²⁵F in the d5/2–s1/2–d3/2 shell model with a Gaussian force, spin 1/2

²⁵F is modelled as one proton and eight neutrons outside an inert ¹⁶O core, in the finite basis of the orbits 0d5/2, 1s1/2 and 0d3/2 at ε = 0, 0.9 and 5.1 MeV. They interact only through the force v exp(−r₁₂²/(0.8 b)²), for oscillator orbitals of length b, with v = −48, −32, 16 and 80 MeV in triplet-even, singlet-even, triplet-odd and singlet-odd states. Bound E, the lowest of the 90 levels with spin I = 1/2.

Bounds are rounded outwards (lower ones down, upper ones up). Gaps come from the printed numbers.

Diagonal elements of the interaction V, in MeV:
d5/2–d5/2, J = 0…5: −1.64, 0.02, −0.29, −0.71, −0.10, −2.24
d5/2–s1/2, J = 2, 3: 0.20, −2.08 (T = 0) and −0.70, 0.34 (T = 1)
d5/2–d3/2, J = 1…4: −3.26, −1.78, −0.41, −2.24 (T = 0) and 0.58, 0.07, 0.25, −1.15 (T = 1)
s1/2–s1/2, J = 0, 1: −1.65, −2.47
s1/2–d3/2, J = 1, 2: −2.08, −0.56 (T = 0) and 0.34, −0.35 (T = 1)
d3/2–d3/2, J = 0…3: −0.90, −0.33, −0.14, −1.68
Between J = 0 pairs in d5/2, s1/2, d3/2, V ≈ [−1.64, −0.61, −1.81; −0.61, −1.65, −0.49; −1.81, −0.49, −0.90].

Average over all determinants of protons (d5/2)¹, neutrons (d5/2)⁶ (s1/2)². Pair counts times means of the unrounded V, isospin 0 then 1, are 3.5·(−1.405) + 17.5·(−0.268) for d5/2–d5/2, 1·(−1.131) + 13·(−0.089) for d5/2–s1/2 and 1·(−1.646) for s1/2–s1/2. With Σε = 1.8, this centroid, taken without regard to spin, is −11.74.

H is the sum over 36 pairs of V + (ε₁ + ε₂)/8, whose lowest eigenvalues, with their (J, T), are at least −4.733 (1, 0), −3.066 (0, 1), −2.930 (3, 0) and −2.551 (2, 0). So E ≥ 36·(−4.733) ≥ −170.39. By Sasaki's bound one pair state holds at most (9 − 1)/2 = 4 pairs, so filling the multiplets gives E ≥ 12·(−4.733) + 12·(−3.066) + 12·(−2.930) ≥ −128.75.

Minimizing ⟨H⟩ over two-body density matrices that obey necessary conditions gives a lower bound. Coupled to good angular momentum, the matrix has 63 entries, with ⟨I²⟩ = 3/4 and ⟨T²⟩ ≥ 63/4. D, Q and G require ⟨O†O⟩ ≥ 0 for O = aa, a†a† and a†a, and T1 and T2 require ⟨O†O + OO†⟩ ≥ 0 for a†a†a† and a†a†a, in blocks labelled by the rank and isospin of O. Where a row's optimum clearly violates a block not yet imposed, one is named. The last row gives up isospin averaging, to fix exactly Z = 1 valence proton.
conditions | blocks, largest size | E ≥ | gap | violated eigenvalue | time
D | 10, 5 | −80.835 | 1307% | G(1, 0): −5.2 | 20 ms
DQ | 20, 5 | −80.309 | 1296% | G(1, 0): −3.5 | 40 ms
DG | 22, 8 | −23.398 | 198% | Q(3, 0): −0.049 | 60 ms
DQG | 32, 8 | −23.203 | 194% | T2(5/2, 1/2): −0.18 | 0.1 s
+T1 | 45, 22 | −20.908 | 150% | T2(3/2, 1/2): −0.12 | 0.2 s
+T2 | 60, 66 | −17.065 | 75% | – | 1 s
+sharp Z | 64, 130 | −13.238 | 1.5% | – | 28 s
From above, diagonalization (822 states, 70 ms) gives −13.158. So −13.238 ≤ E ≤ −13.158 MeV, with the lower bound from the +sharp Z row, whose own certificate isn't printed. Gaps to that upper bound are shares of 5.18 MeV, the depth of V's lowest eigenvalue.

In the trial state, the DQG certificate's squares make up its gap of 10.045 MeV (D 62%, G 36%, Q 2%). Of its 12 G blocks, these matter most. Listed, from unrounded values, are the lowest eigenvalue at the DQ optimum, the MeV lost if the block is dropped, its squares' value in the trial state, and the main transitions in its leading square.
block | eigenvalue | loss | value | transitions
(1, 0) | −3.54 | 7.3 | 1.57 | 54% d3/2→d5/2, 14% d5/2→d5/2, 13% s1/2→s1/2
(3, 0) | −1.72 | 5.8 | 0.45 | 66% d3/2→d5/2, 18% d3/2→d3/2, 7% d5/2→s1/2
(2, 0) | −1.81 | 1.5 | 0.85 | 50% d3/2→s1/2, 21% s1/2→d5/2, 12% d3/2→d5/2
(2, 1) | −0.32 | 0.17 | 0.78 | 39% d3/2→s1/2, 32% d3/2→d5/2, 11% d3/2→d3/2

The orbits' occupations (uncertified), and the number of pairs in the fullest J = 0 isotriplet:
optimum | d5/2 | s1/2 | d3/2 | pairs
DQ | 4.61 | 2.14 | 2.25 | 19.54
DQG | 6.00 | 2.00 | 1.00 | 1.24
+T1 | 5.66 | 1.80 | 1.53 | 1.24
+T2 | 6.43 | 2.04 | 0.53 | 1.52
diagonalization | 5.92 | 2.89 | 0.19 | 1.44

The lowest level of each of these spins, with the same H, has these two lower bounds and upper bound:
I | DQG | +T2, proton number fixed exactly | E ≤
1/2 | −23.21 | −13.24 | −13.15
3/2 | −23.03 | −13.38 | −9.64
5/2 | −22.72 | −13.44 | −13.30
7/2 | −22.28 | −12.98 | −9.23
9/2 | −21.67 | −12.03 | −9.82
11/2 | −20.86 | −10.78 | −9.09
13/2 | −19.84 | −9.17 | −8.84
These figures can't order I = 3/2 against I = 5/2. Above the I = 5/2 level, I = 1/2 lies at 0.06 to 0.29, I = 9/2 lies at 1.27 to 3.62 and I = 7/2 lies at 0.32 to 4.21 MeV, and I = 11/2 and 13/2 lie above it too.